A Landau-level droplet of six bosons at L = 29 with Gaussian repulsion: bounds from smaller clusters

Six bosons in the plane are restricted to one Landau level, with orbitals of angular momentum 0, 1, 2, … and total angular momentum L = 29, which leaves 1,057 states. A pair of relative angular momentum m (even) has the energy V_m = (3/4)^m, as for a Gaussian potential in the lowest level. Bound the least interaction energy E.

Bounds are rounded outwards (lower ones down, upper ones up), the certificate's constant down, and the first term of each S(x) up. Gaps come from the printed numbers.

The energy is Σ V_m n_m, where n_m ≥ 0 is the mean number of pairs with that m, so conditions on the n_m bound it from below. The m of the 15 pairs sum to 6/2 times the part of L that isn't in the centre of mass, so Σ m n_m ≤ 6·29/2 = 87, a mean m ≤ 29/5. The optimum, on the convex hull of V_m, is n₄ = 1.5 and n₆ = 13.5, with V₄ = 81/256 and V₆ = 729/4096, so E ≥ 1.5·(81/256) + 13.5·(729/4096) → 2.87.

The guiding-centre structure factor at wave number √x is a mean square. Averaged over directions, that says S(x) = 3 exp(x/2) + Σ n_m L_m(x) ≥ 0, with Laguerre's L_m. With the first term rounded up, that optimum has S(0.6) ≈ 4.05 + 1.5·(−0.459) + 13.5·(−0.543) ≈ −4.0. Imposing it at 19 points up to x = 5 gives 4.10, at n₂ ≈ 5.41, n₄ ≈ 0.702, n₈ ≈ 7.75 and n₁₀ ≈ 1.14 (rounded afterwards). The rounded certificate is V_m ≥ 0.6335 − 0.0466 m + 0.2 L_m(0.5) + 0.141 L_m(0.6) for m = 0, 2, …, 28, so E ≥ 15·0.6335 − 0.0466·87 − 0.2·3.86 − 0.141·4.05 ≥ 4.10.

Clusters give another bound. Let e_k(M) be the least energy of k particles with angular momentum M. Any k of the six have the same energy per pair as the whole, and a mean internal M ≤ 29(k − 1)/5, so the lower convex hull of e_k over all M ≤ 29 bounds that energy. Only M near the mean are listed, but the hull also takes in the others, bounded by diagonalization or by the hull for k − 1.
k = 3, mean M ≤ 58/5: for M = 7 to 16, e₃ ≥ 1.3439, 1.166, 0.9005, 0.9005, 0.8258, 0.6022, 0.6022, 0.5769, 0.4028, 0.4028. The hull rests on M = 9 and 12, so E ≥ (15/3)·[(2/15)·0.9005 + (13/15)·0.6022] ≥ 3.20.
k = 4, mean M ≤ 87/5: for M = 13 to 22, e₄ ≥ 2.2417, 2.0862, 1.8947, 1.6543, 1.6543, 1.5543, 1.4462, 1.2307, 1.2307, 1.1848. The hull rests on M = 16 and 20, so E ≥ (15/6)·[(13/20)·1.6543 + (7/20)·1.2307] ≥ 3.76.
k = 5, mean M ≤ 116/5: for M = 19 to 28, e₅ ≥ 3.5048, 3.2152, 3.202, 3.0671, 2.8938, 2.7291, 2.5255, 2.5255, 2.4419, 2.2628. The hull rests on M = 20 and 25, so E ≥ (15/10)·[(9/25)·3.2152 + (16/25)·2.5255] ≥ 4.16.

From above, the best single configuration, in the orbitals 0² 6³ 11¹ (exponents are occupations), has n₀, n₂, …, n₁₄ ≈ 2.43, 3.36, 4.15, 1.84, 0.91, 0.45, 0.70, 0.33 and, from all its unrounded n_m, E ≤ 6.12. Diagonalization gives 1.10, 2.84, 3.26, 2.57, 2.00, 1.64, 1.05, 0.34 and E ≤ 4.53.
bound | largest matrix | E ≥ | gap/4.53 | time
pairs | 1 | 2.87 | 37% | –
pairs and S(x) | 1 | 4.10 | 9.5% | 7 ms
k = 3 | 30 | 3.20 | 29% | 10 ms
k = 4 | 225 | 3.76 | 17% | 60 ms
k = 5 | 603 | 4.16 | 8.2% | 0.3 s

For L = 26 to 31, the best of these methods, rerun at each L, put E in [4.65, 4.98], [4.49, 4.81], [4.32, 4.65], [4.16, 4.53], [3.99, 4.25], [3.83, 4.21].